Lowest level of a quantum-well structure with 200 meV barriers

In this cross-section the outer rectangles reach to infinity. The inner columns are 8, 4 and 6 nm wide, and the inner rows, from the top, 4 and 5 nm high.

  1    2    3    4    5
  6   [7]   8   [9]  10
 11  [12] [13] [14]  15
 16   17  [18]  19   20

Brackets mark the well material, with V = 0 and effective mass m = 0.1. Elsewhere V = 200 meV and m = 0.1. Bound the lowest level E of −∇·c∇ + V in the plane, where c = (38.1/m) meV·nm², and its binding energy below the continuum of the quantum wells. Then bound the probabilities of some well-occupied rectangles.

Bounds, including those on the binding energy and probabilities, are rounded outwards (lower ones down, upper ones up). Gaps, binding energies and the probabilities' ranges come from the printed bounds.

In meV and nm, c = 381.0 throughout. Motion along any one column or row costs at least that line's one-dimensional lowest level ε.

line | well widths | ε ≥
column 1, 6, 11, 16 | no well | 200
column 2, 7, 12, 17 | 9 nm | 26.8
column 3, 8, 13, 18 | unbounded | 0
column 4, 9, 14, 19 | 9 nm | 26.8
column 5, 10, 15, 20 | no well | 200
row 1, 2, 3, 4, 5 | no well | 200
row 6, 7, 8, 9, 10 | 8 nm and 6 nm | 31.8
row 11, 12, 13, 14, 15 | 18 nm | 8.7
row 16, 17, 18, 19, 20 | 4 nm | 77.2

The outermost lines put the continuum's edge between 77.212 and 77.213. With ε as the potential along the other axis, and c throughout, the adiabatic bound is E ≥ 24.1 by columns and 37.4 by rows. Hard walls around an 8×9 nm rectangle give E ≤ 381.0×145π²/5184 ≤ 105.2, too high to show binding.

Hersch's method gives each shared border its own number p, and adds p∫ψ² over that border to the energy on one side and −p∫ψ² on the other, which changes nothing in total. Each rectangle then separates into intervals with these Robin coefficients at their ends (c∂ψ/∂n + pψ = 0), and E is at least the lowest rectangle's level. The table gives each interval's two coefficients and its ground state, with rounded constants and coordinates measured within the rectangle, and adds up the exact levels, each rounded down.

rectangle | x ends: ground state | y ends: ground state | level ≥
1 | (open, −170): exp(0.446x) | (−175, open): exp(−0.459y) | 200 − 75.9 − 80.4 = 43.7
2 | (170, 140): sin(0.253x + 0.52) | (−260, open): exp(−0.682y) | 200 + 24.3 − 177.5 = 46.8
3 | (−140, −105): cosh(0.455(4−x) − 0.70) | (−170, open): exp(−0.446y) | 200 − 79.0 − 75.9 = 45.1
4 | (105, 160): cos(0.289x − 0.76) | (−265, open): exp(−0.696y) | 200 + 31.7 − 184.4 = 47.3
5 | (−160, open): exp(−0.420x) | (−185, open): exp(−0.486y) | 200 − 67.2 − 89.9 = 42.9
6 | (open, −265): exp(0.696x) | (5, 175): sin(0.271(4−y) + 0.53) | 200 − 184.4 + 28.0 = 43.6
7 | (265, 140): sin(0.268x + 0.37) | (−40, 260): sin(0.201(4−y) + 0.29) | 27.3 + 15.3 = 42.6
8 | (−140, −110): cosh(0.459(4−x) − 0.74) | (−170, 170): exp(−0.446y) | 200 − 80.4 − 75.9 = 43.7
9 | (110, 260): sin(0.314(6−x) + 0.43) | (−60, 265): sin(0.120(4−y) + 0.17) | 37.5 + 5.5 = 43.0
10 | (−260, open): exp(−0.682x) | (−10, 185): sin(0.248(4−y) + 0.47) | 200 − 177.5 + 23.4 = 45.9
11 | (open, −260): exp(0.682x) | (225, −5): sin(0.229y + 0.37) | 200 − 177.5 + 19.9 = 42.4
12 | (260, 5): sin(0.174x + 0.25) | (195, 40): sin(0.284y + 0.51) | 11.5 + 30.6 = 42.1
13 | (−5, 25): cos(0.107x + 0.12) | (85, 170): cos(0.315y − 0.62) | 4.3 + 37.7 = 42.0
14 | (−25, 260): sin(0.158(6−x) + 0.23) | (170, 60): sin(0.295y + 0.58) | 9.5 + 33.2 = 42.7
15 | (−260, open): exp(−0.682x) | (210, 10): sin(0.250y + 0.43) | 200 − 177.5 + 23.8 = 46.3
16 | (open, −90): exp(0.236x) | (open, −225): exp(0.591y) | 200 − 21.3 − 132.9 = 45.8
17 | (90, −145): cosh(0.381x + 0.73) | (open, −195): exp(0.512y) | 200 − 55.4 − 99.9 = 44.7
18 | (145, 175): cos(0.402x − 0.76) | (open, −85): exp(0.223y) | 61.6 − 19.0 = 42.6
19 | (−175, 125): cosh(0.460(6−x) + 0.89) | (open, −170): exp(0.446y) | 200 − 80.6 − 75.9 = 43.5
20 | (−125, open): exp(−0.328x) | (open, −210): exp(0.551y) | 200 − 41.1 − 115.8 = 43.1

Hence E ≥ 42.0, set by rectangle 13. Subdividing tightens this. Each row below uses the optimal p on its grid for the lower bound, and Rayleigh–Ritz with piecewise biquadratic functions for the upper one. Those end in exponential tails.

parts per inner side | per open side | numbers p | lower | upper | gap/binding | time
1 | 1 | 31 | 42.57 | 45.89 | 10% | 9 ms
2 | 2 | 142 | 43.74 | 44.60 | 2.6% | 30 ms
4 | 4 | 604 | 44.24 | 44.48 | 0.73% | 70 ms
8 | 8 | 2488 | 44.403 | 44.463 | 0.18% | 0.3 s
16 | 17 | 10676 | 44.446 | 44.461 | 0.046% | 1.7 s

It binds by 32.751 to 32.767 meV (the table divides by the first), where the adiabatic bound allows 39.9 and the certificate 35.3.

Add a potential ±v where the ground state has probability P. As a trial state it gives E(±v) ≤ E ± vP, so with E ≤ 44.461, Hersch's lower bounds on E(+v) and E(−v) confine P.

place | v | E(+v) ≥ | E(−v) ≥ | proved range of P | best trial state
12 | 2 | 45.032 | 43.741 | 28.5% to 36.0% | 32.3%
13 | 5 | 45.442 | 43.284 | 19.6% to 23.6% | 21.5%
7 | 5 | 45.100 | 43.599 | 12.7% to 17.3% | 15.0%
14 | 2 | 44.658 | 44.128 | 9.8% to 16.7% | 13.2%
the barrier | 5 | 44.767 | 44.029 | 6.1% to 8.7% | 7.4%